The vertical singlet–triplet gap of p-cresol, by partitioning

p-Cresol, C₇H₈O, has the SMILES Cc1ccc(O)cc1, whose order numbers its heavy atoms. Its heavy atoms are held planar, with these (x, y, z) in Å and their images under x → −x: C1 (0, −0.09, 2.49), C2 (0, −0.07, 0.98), C3 (0, 1.14, 0.28), C4 (0, 1.18, −1.12), C5 (0, −0.02, −1.84), O6 (0, −0.06, −3.21), C7 (0, −1.24, −1.16), C8 (0, −1.25, 0.23), H on C1 (−0.88, 0.42, 2.91), H on C1 (0, −1.12, 2.88), H on O6 (0, 0.85, −3.55). The other hydrogens lie on the outer bisectors, with C–H = 1.09 Å. π means odd in x. Ĥ is the Coulomb Hamiltonian of 8 of its 10 valence π electrons (50 electrons in all are frozen) in 8 orbitals: π₂² π₃² π₄² π₅² of Hartree–Fock (RHF) in 6-31G, and the 4 virtual π combinations closest to the STO-3G space. Its rounded integrals define a finite-basis problem, not the continuum one. Energies are in mEh, with totals counted from E(RHF) = −344.463 Eh. The Fock levels are π₂ −567 (40% on C1), π₃ −467 (20% on O6), π₄ −341, π₅ −305 (28% on C2), π₆ 229 (27% on C3), π₇ 234 (33% on C5), π₈ 450 and π₉ 677. Percentages are uncertified weights of orbitals on atoms and, below, of vectors in excitations i → a of the RHF determinant (only the largest are listed). The active orbitals are then relaxed to minimize the mean energy of the two states below (CASSCF), and keep their names.

Bound G = E(triplet) − E(singlet) between the lowest states of each spin in these orbitals (labels in Cs), from growing sets of perturbatively selected configurations. Bounds are rounded outwards. Widths are taken from the printed bounds; other table entries, intermediate steps and diagnostics use unrounded values.

As an exception, the bounds on G come from the printed bounds on the two energies. The Ritz bound U is rounded up.

Each set starts from the heaviest configuration in its spin's lowest state, as found by an untimed diagonalization. The kept configurations give a Ritz bound U, with residual r. Replacing Ĥ's block among the others by anything smaller gives a lower bound, as a small Schur complement. Two choices are a flat floor q, and a scaled diagonal U + κ(D − U), with D each configuration's mean energy. The best q and κ are found from that whole block, and proved by Cholesky factorizations. For small r, the scaled bound is usually about U − e₂/κ, where e₂ = Σr²/(D − U) is the second-order correction.

The singlet (1764 ¹A′ states) starts from RHF's occupations. Its largest second-order terms are 16.1 (π₄ π₅ → π₆ π₇), 11.3 (π₄² → π₆²) and 9.26 (π₅² → π₇²). With a residual norm of 235.85 and q = 118, the flat bound is 59.75 − √(58.25² + 235.85²) ≈ −183.2.
kept | ms | U | ‖r‖ | q | flat bound | e₂ | κ | scaled bound | state that limits κ
1 | 3700 | 1.5 | 236 | 118 | −183.2 | 70.2 | 0.26 | −148.2 | 39% π₅ → π₆
6 | 3500 | −34.2 | 197 | 119 | −180.1 | 33.1 | 0.31 | −125.1 | 37% π₅ → π₆
29 | 3200 | −63.3 | 104 | 119 | −121.5 | 7.07 | 0.34 | −85.1 | 35% π₅ → π₆
108 | 3400 | −69.8 | 56.3 | 144 | −89.4 | 1.68 | 0.40 | −74.4 | 34% π₅ → π₆
312 | 2500 | −71.35 | 25.4 | 248 | −73.76 | 0.299 | 0.61 | −71.87 | 6.3% π₅ → π₆
794 | 4900 | −71.664 | 6.77 | 525 | −71.748 | 0.0185 | 0.67 | −71.695 | 3.0% π₂ π₄² π₅ → π₆ π₇ π₈ π₉
With 312 kept, the scaled bound is 0.19 under the uncertified −71.684, and the flat one 2.1. Plain U − e₂ is no bound: with 1 kept it gives −68.7, above that −71.684.

The triplet (2352 ³A′ states) starts from π₅ → π₇. Left outside is a state that is 83% π₄ → π₆, too low for a useful κ. With a residual norm of 238.46 and q = 98, the flat bound is 139.34 − √(41.34² + 238.46²) ≈ −102.7.
kept | ms | U | ‖r‖ | q | flat bound | e₂ | κ | scaled bound | state that limits κ
1 | 4100 | 180.7 | 238 | 98 | −102.7 | – | – | – | 83% π₄ → π₆
7 | 9600 | 135.0 | 216 | 180 | −60.2 | 53.8 | 0.19 | −10.4 | 26% π₃ → π₆
35 | 9000 | 89.7 | 135 | 181 | −28.9 | 14.1 | 0.28 | 38.2 | 31% π₃ → π₆
139 | 7600 | 79.1 | 85.1 | 349 | 43.4 | 4.44 | 0.43 | 67.7 | 9.8% π₄ π₅ → π₆²
399 | 7900 | 74.7 | 35.7 | 635 | 72.0 | 0.648 | 0.58 | 73.4 | 4.8% π₃² → π₆ π₉
1065 | 12000 | 74.01 | 13.0 | 656 | 73.68 | 0.0773 | 0.65 | 73.87 | 9.1% π₂ π₄² π₅ → π₆ π₇ π₈ π₉
With 399 kept, the scaled bound is 0.52 under the uncertified 73.920, and the flat one 1.9. Plain U − e₂ is no bound: with 7 kept it gives 81.2, above that 73.920. Ignoring the signs outside the kept 399, as Gershgorin's discs do, would cut κ from 0.58 to −0.31.

Row by row, with the better lower bound, G lies in [−104.2, 328.9], [23.8, 260.1], [101.5, 174.8], [137.5, 153.5], [144.75, 146.57] and [145.534, 145.705]. The last is [3.9601, 3.9649] eV, with a width of 0.12% of the uncertified |G| = 145.6 mEh. In this space the singlet is lower, as row 2 is the first to show.